Charge transfer with three strictly correlated electrons on 6 sites of a simple cubic lattice

A finite lattice model has three electrons, at most one per site. The sites are A (0,0,0), B (0,0,1), C (2,0,0), D (4,0,0), E (3,1,0), F (3,0,1). The Coulomb pair energy 60/r is rounded to w = 60, 42, 30, 27, 20, 19, 18, 15, 15 at squared distances r² = 1, 2, 4, 5, 9, 10, 11, 16, 17. For 0 ≤ x ≤ 0.9 the mean occupations are ρ = A 0.4, B x, C 0.7, D 0.4, E 0.9 − x, F 0.6. A plan is a mixture of configurations (lists of occupied sites) with these means, and V(x) is the least mean repulsion of any plan.

The pair energies are
   B  C  D  E  F
A 60 30 15 19 19
B    27 15 18 20
C       30 42 42
D          42 42
E             42

Lower bounds. For a potential u on the sites, let c be the least of repulsion minus summed u over the 20 configurations. Averaging over a plan gives V(x) ≥ c + Σ u_i ρ_i(x), a line of slope u_B − u_E. Each u below is optimal at the stated x, and a configuration that attains c is in brackets.
1. At x = 0, u = (3, 0, 49, 30, 42, 42) has c = 75 − 82 = −7 (ACD) and Σuρ = 110.5 − 42x, so V ≥ 103.5 − 42x.
2. At x = 0.9, u = (25, 23, 15, 0, 4, 17) has c = 99 − 65 = 34 (ABF) and Σuρ = 34.3 + 19x, so V ≥ 68.3 + 19x.
3. Lines 1 and 2 cross at x ≈ 0.58, where u = (2, 0, 48, 25, 37, 42) has c = 91 − 92 = −1 (ACF) and Σuρ = 102.9 − 37x, so V ≥ 101.9 − 37x.
4. Lines 1 and 3 cross at x = 0.32, where u = (3, 0, 49, 26, 38, 42) has c = 75 − 78 = −3 (ACD) and Σuρ = 105.3 − 38x, so V ≥ 102.3 − 38x.

Upper bounds. At both ends, and wherever the highest line changes, a plan attains it:
x = 0: 0.3 AEF + 0.3 CDE + 0.3 CEF + 0.1 ACD costs 0.3·80 + 0.3·114 + 0.3·126 + 0.1·75 = 103.5.
Lines 1 and 4, x = 1.2/4 = 0.3: 0.3 AEF + 0.3 BCD + 0.3 CEF + 0.1 ACD costs 0.3·80 + 0.3·72 + 0.3·126 + 0.1·75 = 90.9.
Lines 4 and 3, x = 0.4: 0.4 BCD + 0.3 AEF + 0.2 CEF + 0.1 ACF costs 0.4·72 + 0.3·80 + 0.2·126 + 0.1·91 = 87.1.
Lines 3 and 2, x = 33.6/56 = 0.6: 0.4 BCD + 0.3 AEF + 0.2 BCF + 0.1 ACF costs 0.4·72 + 0.3·80 + 0.2·89 + 0.1·91 = 79.7.
x = 0.9: 0.4 BCD + 0.3 ABF + 0.2 BCF + 0.1 ACF costs 0.4·72 + 0.3·99 + 0.2·89 + 0.1·91 = 85.4.
Mixing neighbouring plans attains it in between, so V is exact throughout. Its greatest sag below its end-to-end chord is 11.73, and relative to that the largest gap was 11% with 2 lines and 0.68% with 3.

At a kink two potentials are optimal, so their difference stops a combination of counts n from fluctuating:
x | slope | in every optimal plan
0.3 | −42 → −38 | n(DE) = 1
0.4 | −38 → −37 | n(BF) = 1
0.6 | −37 → 19 | 7n(AB) + n(DF) = 8
For any bias b between −37 and 19, V(x) − bx is least at x = 0.6.